Quantum Max Cut on a 4-regular graph with 9 vertices and 18 edges

On 9 qubits, hᵢⱼ = (1 − SWAPᵢⱼ)/2 projects on a singlet. Bound the top eigenvalue λ of Σ hᵢⱼ over the 18 edges 1–2, 1–3, 1–6, 1–7, 2–3, 2–5, 2–9, 3–4, 3–8, 4–5, 4–6, 4–8, 5–6, 5–9, 6–7, 7–8, 7–9, 8–9.

Bounds are rounded outwards (lower ones down, upper ones up). Percentages come from the printed bounds, and the share of λ that the matching achieves is rounded down.

Any state's score bounds λ from below. A maximum cut, {1,3,5,6,8,9} | {2,4,7}, misses 1–3, 1–6, 3–8, 5–6, 5–9, 8–9, and scores 12/2 as a product state. Singlets on the matching 1–7, 2–9, 3–8, 4–5 leave 1/4 on the other edges, and score 4 + 14/4 = 7.5.

From above, a star of d edges has Σh ≤ (d+1)/2, so the positive parts of 2⟨h⟩ − 1 form a fractional matching. Its dual, yᵢ + yⱼ ≥ 1 with y = 1/2 on every vertex, gives λ ≤ (18 + 4.5)/2 = 11.25.

Squares of Hermitian operators are nonnegative, and expand by h² = h and {hᵢⱼ, hᵢₖ} = (hᵢⱼ + hᵢₖ − hⱼₖ)/2. Images are under the 72 symmetries generated by (1 2)(5 6)(7 9), (1 2)(4 8)(5 7)(6 9), (2 3)(4 5)(8 9) and (1 6 5 2)(3 7 4 9).
  (3 − 2(h₁₂ + h₁₃ + h₂₃))² = 9 − 6(h₁₂ + h₁₃ + h₂₃), weight 1, 6 images
The weighted sum is ≥ 0, with constant 6×9 = 54. Each coefficient of −h should reach 6:
  18 edges like 1–2: 6
So λ ≤ 54/6 = 9.

Diagonalization certifies 8.4690 ≤ λ ≤ 8.4691. Measured from the lower end, the stars are 33% off and these squares 6.3%. At level k of a hierarchy, a semidefinite program finds the best sum of squares of degree-k polynomials in Paulis or swaps:
  Pauli level 1 (2 moments): λ ≤ 11.2501, 33% off
  swap level 1 (13 moments): λ ≤ 8.9756, 6.0% off
  Pauli level 2 (13 moments): λ ≤ 8.8766, 4.8% off
  swap level 1 plus products of two edges (43 moments, 0.1 s): λ ≤ 8.4780, 0.11% off

Uncertified ⟨h⟩ at swap level 1 (in brackets, one of several top eigenstates, symmetrized), for one edge of each symmetry class: 0.50 (0.47) on 1–2. The relaxation puts 12.294 on the 36 pairs within {1…9}, where a total spin ≥ 1/2 allows (9 − 1)(9 + 3)/8 = 12. That constraint alone gives 8.9454, closing 6% of the gap.

Total spin 9/2 scores 0. For each lower total spin S, the top eigenvalue, and its bound from swap level 1 with ⟨hS²⟩ = S(S+1)⟨h⟩ imposed:
  S = 7/2, irrep [8,1], dimension 9 − 1 = 8: 3; bound 3.416
  S = 5/2, irrep [7,2], dimension 36 − 9 = 27: 6; bound 6.089
  S = 3/2, irrep [6,3], dimension 84 − 36 = 48: x/2 ≈ 7.812, where x² − 21x + 84 = 0; bound 7.992
  S = 1/2, irrep [5,4], dimension 126 − 84 = 42: x/2 ≈ 8.469, where x³ − 39x² + 492x − 2004 = 0; bound 8.946
Only S = 1/2 has a bound reaching λ.

By the printed squares alone, the matching achieves 7.5/9 ≥ 83.3% of λ.